Is there a gap in a qubit chain with the move 011 ↔ 101?

Each site of an infinite chain has the states |0⟩, |1⟩, and H = Σhᵢ, where hᵢ acts on 3 consecutive sites as P₁ + P₂, with orthogonal projectors on
P₁: 2|011⟩ − |101⟩
P₂: the span of |001⟩, |010⟩, |100⟩
Bound Δ, the infimum of the positive spectrum over all finite defects and domain walls between zero-energy states.

All bounds are rounded outwards (lower ones down, upper ones up). The percentage width comes from the printed bounds, as does the percentage after “at least”, which is rounded down.

The moves conserve the count N(1). Up to period 3, the repeating patterns on which no term acts are 0 and 1.

Upper bounds. H maps a finite defect in such patterns only to other shapes and positions of it, and any positive level among these is at least Δ (z is the Bloch phase per step, tried at ±1). A search of hundreds of defects for low levels gave these examples:
- …000 11 000… and …000 101 000… form a closed class, which stays in place. On it 5H = [[14,−2], [−2,21]]. Here the lowest level is (35 − √65)/10 ≤ 2.694.
- …111 000… cannot move. On it H = 1.
- …111 0 111… only hops, in steps of 1. On it 5H = 5 − 2z − 2z⁻¹. At z = 1 this is 1/5.

On 4 sites, h₁+h₂ splits the strings on which it acts into connected classes:
0001 (and 2 more with this spectrum): 1
0010 (and 2 more with this spectrum): 2
0011 0101: [[9,−2], [−2,6]]/5, eigenvalues 1, 2
0110 1010: [[4,−2], [−2,6]]/5, characteristic polynomial 5x² − 10x + 4, eigenvalues (5 − √5)/5, (5 + √5)/5
0111 1011 1101: [[4,−2,0], [−2,5,−2], [0,−2,1]]/5, eigenvalues 0, 3/5, 7/5

On 5 sites, h₁+h₂+h₃ has these classes:
00001 (and 3 more with this spectrum): 1
00010 (and 3 more with this spectrum): 2
00011 00101 (and 2 more with this spectrum): [[9,−2], [−2,11]]/5, characteristic polynomial 5x² − 20x + 19, eigenvalues (10 − √5)/5, (10 + √5)/5
00100 (and 2 more with this spectrum): 3
00111 01011 01101 10011 10101: [[9,−2,0,0,0], [−2,10,−2,0,0], [0,−2,5,0,−2], [0,0,0,14,−2], [0,0,−2,−2,7]]/5, characteristic polynomial 625x⁵ − 5625x⁴ + 19275x³ − 31175x² + 23504x − 6444, eigenvalues 0.637, 1.41, 1.65, 2.39, …
01110 10110 11010: [[4,−2,0], [−2,5,−2], [0,−2,6]]/5, eigenvalues 2/5, 1, 8/5
01111 10111 11011 11101: [[4,−2,0,0], [−2,5,−2,0], [0,−2,5,−2], [0,0,−2,1]]/5, characteristic polynomial x(x − 1)(25x² − 50x + 17), eigenvalues 0, (5 − 2√2)/5, 1, (5 + 2√2)/5

A short certificate, checked exactly, is M = 0.4{h₁,h₂} + 0.6{h₂,h₃} + {h₁,h₃} + ΣᵢΣ_P aᵢ(P) Pᵢ ≥ 0, where h = ΣP:
projector | a₁, a₂, a₃ | 1 − Σa
P₁ | 0.15, 0.4, 0.26 | 0.19
P₂ | 0.15, 0.3, 0.36 | 0.19
The anticommutators have total weight 1 at each distance up to 2, as in H², and farther terms commute and have products ≥ 0. So the translates of M add up to at most H² − 0.19H, and Δ ≥ 0.19.

Lower bounds. Let εₘ be the least nonzero level of m consecutive terms with open ends. Terms more than 2 apart commute, so their products are ≥ 0, and ‖h‖ ≤ 1. Squaring the block and adding its translates, as Knabe did, then gives Δ ≥ (mεₘ − 2²)/(m − 2), which no length below makes positive. More flexibly, a semidefinite program makes Σᵢⱼhᵢhⱼ/(m − |i − j|) − γΣhᵢ/m + Y⊗1 − 1⊗Y ≥ 0 on the block, where Y acts on the excited states of m − 1 terms, within each class of strings that they connect. Over all translates Y cancels and only distant products are missing, so H² ≥ γH and Δ ≥ γ.
m | largest matrix | εₘ ≥ | in the class of | unknowns in Y | γ | seconds
3 | 5 | 2/5 | 01110 | 15 | 0.199999 | 0.05
4 | 9 | 0.3301 | 011110 | – | not run | 0.02
5 | 14 | 0.2920 | 0111110 | – | not run | 0.03
6 | 28 | 0.2687 | 01111110 | – | not run | 0.06
7 | 48 | 0.2533 | 011111110 | – | not run | 0.1
8 | 90 | 0.2426 | 0111111110 | – | not run | 0.2
9 | 165 | 0.2349 | 01111111110 | – | not run | 0.3

What mattered at m = 3. Each version of that inequality is limited by a worst block state (uncertified), whose products at distance 0, 1, … add up to about the best γ, in units of its energy. With Y = 0 it has 22, 50, 28% of its energy on successive terms, whereas Y forces equal shares.
version | % of its energy in the leading parts of h | products by distance | γ
Y = 0 | P₁: 72, P₂: 28 | 1.0000, −0.9000, ≈0 | 0.0999
full | P₁: 100 | 1.000, −0.800, ≈0 | 0.199999

So 0.199999 ≤ Δ ≤ 1/5, a width of under 0.001% of the upper bound. The level ε₉ exceeds Δ by at least 17%.